Barta bounds for the 1sσ level of AlH¹³⁺ at R = 0.4

An electron in ℝ³ has H = −½Δ − 13/r_A − 1/r_B in atomic units, with A and B fixed 0.4 apart. With ξ = (r_A+r_B)/0.4 and η = (r_B−r_A)/0.4, 1sσ is f(ξ)g(η), where f has no node and g has no node. We enclose its energy E without any integral.

Bounds are rounded outwards (lower ones down, upper ones up). Gaps come from the printed bounds.

The atomic ψ = exp(−13r_A) has Hψ/ψ = −169/2 − 1/r_B, which has no floor. With both cusps, exp(−13r_A − r_B) has Hψ/ψ = −85 − 13cos θ, where AB subtends θ at the electron, so −98 ≤ E ≤ −72.

For E = −(25/2)p², 2r_Ar_B(H−E) acts on fg as the sum of
X = −(ξ²−1)∂² − 2ξ∂ + p²(ξ²−1) − 5.6ξ and Y = −(1−η²)∂² + 2η∂ + p²(1−η²) − 4.8η.
X's lowest eigenvalue α and Y's lowest β grow with p and cancel at 1sσ, so α + β ≥ 0 at some p proves E ≥ −(25/2)p². By Barta's inequality they lie within the ranges of Xf/f and Yg/g for positive trial functions.

From below, take p = 2.66, t = (ξ−1)/(ξ+1) in [0,1), and f = (ξ+1)^(0.06) e^(−2.66ξ). Then Xf/f has the term (5.32×1.06 − 5.6)ξ ≥ 0.0392, and the rest is −0.3792 − 0.0036t, which runs from −0.3792 at t = 0 to −0.3828 at 1. Adding the ξ term's 0.0392, α ≥ −0.344.
Put g = exp(∫v dη) with v = 2.4 + 0.2η. Then Yg/g = 7.0756 − 4.8η − 7.0756η² − (1−η²)(5.96 + 0.96η + 0.04η²) + 2η(2.4 + 0.2η)
= 1.1156 − 0.96η − 0.7556η² + 0.96η³ + 0.04η⁴,
whose turning and end values are 0.4000 at η = −1, 1.3195 at −0.37, 0.3636 at 0.87 and 0.4000 at 1. So β ≥ 0.363, α + β ≥ 0.019, and E ≥ −(25/2)(2.66)² ≥ −88.5. Here and below, coefficients are shown rounded, but each step and value uses the exact ones.

From above, take p = 2.635, and f = (ξ+1)^(0.06) e^(−2.635ξ). Then Xf/f has the term (5.27×1.06 − 5.6)ξ ≤ −0.0138, and the rest is −0.3762 − 0.0036t, which runs from −0.3762 at t = 0 to −0.3798 at 1. Adding the ξ term's −0.0138, α ≤ −0.390.
Put g = exp(∫v dη) with v = 2.57 + 0.02η. Then Yg/g = 6.9432 − 4.8η − 6.9432η² − (1−η²)(6.6249 + 0.1028η + 0.0004η²) + 2η(2.57 + 0.02η)
= 0.3183 + 0.2372η − 0.2787η² + 0.1028η³ + 0.0004η⁴,
whose turning and end values are −0.3000 at η = −1, 0.3832 at 0.69 and 0.3800 at 1. So β ≤ 0.384, α + β ≤ −0.006, and E ≤ −(25/2)(2.635)² ≤ −86.79.

At p = 2.66, β's floor 0.363 becomes −4.40 without the coefficient 2.4 and 0.00 without the coefficient 0.2. Without (ξ+1)^(0.06), Xf/f would fall like −0.28ξ and give no bound.

Tuning p and the polynomials in the two exponents, of the listed degrees in t and η, gives these bounds on E. It starts from a fit to the finite-difference results below. The slack is how far the floors lie under α and β at the true p.
degrees | lower | upper | gap/(−E) | slack under α, β | time
0, 0 | −323 | −16 | 353% | 0.003, 5 | 5 ms
0, 1 | −98.1 | −86.8 | 13% | 0.003, 0.4 | 60 ms
1, 2 | −87.85 | −86.97 | 1.0% | 2×10⁻⁵, 0.05 | 0.1 s
1, 3 | −87.14 | −86.99 | 0.17% | 2×10⁻⁵, 0.008 | 0.1 s
2, 4 | −87.025 | −87.000 | 0.029% | <10⁻⁶, 0.001 | 0.1 s
3, 6 | −87.0042 | −87.0024 | 0.0021% | <10⁻⁶, 6×10⁻⁵ | 0.2 s
4, 8 | −87.00314 | −87.00302 | 0.00014% | <10⁻⁶, 3×10⁻⁶ | 0.3 s

Finite differences, uncertified, give E ≈ −87.0031 and α = −β ≈ −0.3852. At degree 2, the best Yg/g touches its floor at −1.00 (weight 0.07) and 0.84 (weight 0.93), the weights being the Lagrange multipliers of the search for the highest floor. As a distribution these have ⟨η⟩ = 0.71 and ⟨η²⟩ = 0.73, against the true 0.81 and 0.69.